Two electrons on a ring with a barrier

Two electrons (ħ = m = 1) move in the continuum on a ring of circumference 10, with −5 ≤ x ≤ 5, in the potential v(x) = 2χ[−0.25, 0.25], where χ is 1 on its interval and 0 elsewhere. They have the softened Coulomb repulsion w(r) = 1/√(r² + 1) along the chord r = (10/π)|sin(πΔx/10)|. E is the lowest singlet without flux. What does a flux Φ of half a quantum do?

Bounds, including those on w and one-electron levels, are rounded outwards (lower ones down, upper ones up). Tabulated gaps come from the printed numbers.

The lowest one-electron levels are:
Φ | orbital | free wavenumber | energy to first order in v | certified at least
0 | 1 | 0 | 0 + 0.100 | 0.036
0 | 2, 3 | ±(1/5)π | 0.197 + 0.100 ± 0.098 | 0.198, 0.337
0 | 4, 5 | ±(2/5)π | 0.790 + 0.100 ± 0.094 | 0.795, 0.972
½ | 1, 2 | ±(1/10)π | 0.049 + 0.100 ± 0.100 | 0.049, 0.147
Dropping w gives E ≥ 2 × 0.036 = 0.072, and w ≥ w(10/π) ≥ 0.299 raises that to 0.371.

A preliminary trial state gives E ≤ 0.53. Bazley's inequality w ≥ P[P(w + c)⁻¹P]⁻¹P − c holds for any projection P and shift c > 0. If P keeps the orbital products with energy under the cutoff 0.53 + c, all others stay at or above 0.53, and a finite matrix gives the bound. For the orbitals (1,1) alone, ⟨w⟩ ≈ 0.544 would become 1/0.6612 − 1 ≈ 0.512 at c = 1. The cutoff 1.53 keeps twelve singlets and gives 0.522. The final trial state's main configurations in the first eight orbitals have these uncertified weights.
orbitals | energy | in that matrix's lowest state | in the final trial state
(1,1) | 2 × 0.036 = 0.072 | 0.8132 | 0.8123
(2,2) | 2 × 0.198 = 0.396 | 0.1178 | 0.1183
(1,3) | 0.036 + 0.337 = 0.373 | 0.0541 | 0.0543
(3,3) | 2 × 0.337 = 0.674 | 0.0141 | 0.0142
(2,4) | 0.198 + 0.795 = 0.993 | 0.0007 | 0.0007
all others | – | 0.0001 | 0.0002

Rayleigh–Ritz gives upper bounds, and gaps are relative to w's effect, 0.451.
c | cutoff | states | lower | upper | gap | time
1 | 1.53 | 12 | 0.52245 | 0.52280 | 0.078% | 50 ms
3 | 3.53 | 29 | 0.522535 | 0.522583 | 0.011% | 50 ms
10 | 10.53 | 90 | 0.522541 | 0.522558 | 0.0038% | 60 ms
So 0.522541 ≤ E ≤ 0.522558. Even without w, the enclosures of the orbital energies would leave a gap of 9.7×10⁻⁶. The trial state has ⟨w⟩ ≈ 0.385 and largest natural occupations 1.720, 0.238, 0.042, under 0.001.

The same method encloses the other states.
state | bound without w | main orbitals and weight | lower | upper | minus E
lowest triplet at Φ = 0 | 0.234 | (1,2), 99% | 0.5875935 | 0.5876013 | [0.0650355, 0.0650603]
lowest singlet at Φ = ½ | 0.098 | (1,1), 70% | 0.5609383 | 0.5609442 | [0.0383803, 0.0384032]
lowest triplet at Φ = ½ | 0.196 | (1,2), 99% | 0.551197 | 0.551217 | [0.028639, 0.028676]
The flux raises the ground state by between 0.028639 and 0.028676. The ground state is a singlet at Φ = 0 and a triplet at Φ = ½.

Other repulsions give:
w | ground state at Φ = 0 | at Φ = ½ | shift
0.1/√(r² + 1) | singlet [0.12603, 0.12606] | singlet [0.15548, 0.15549] | [0.02942, 0.02946]
0.25/√(r² + 1) | singlet [0.20163, 0.20165] | singlet [0.23474, 0.23475] | [0.03309, 0.03312]
0.5/√(r² + 1) | singlet [0.31755, 0.31757] | singlet [0.35455, 0.35457] | [0.03698, 0.03702]
1.5/√(r² + 1) | singlet [0.70799, 0.70801] | triplet [0.72318, 0.72321] | [0.01517, 0.01522]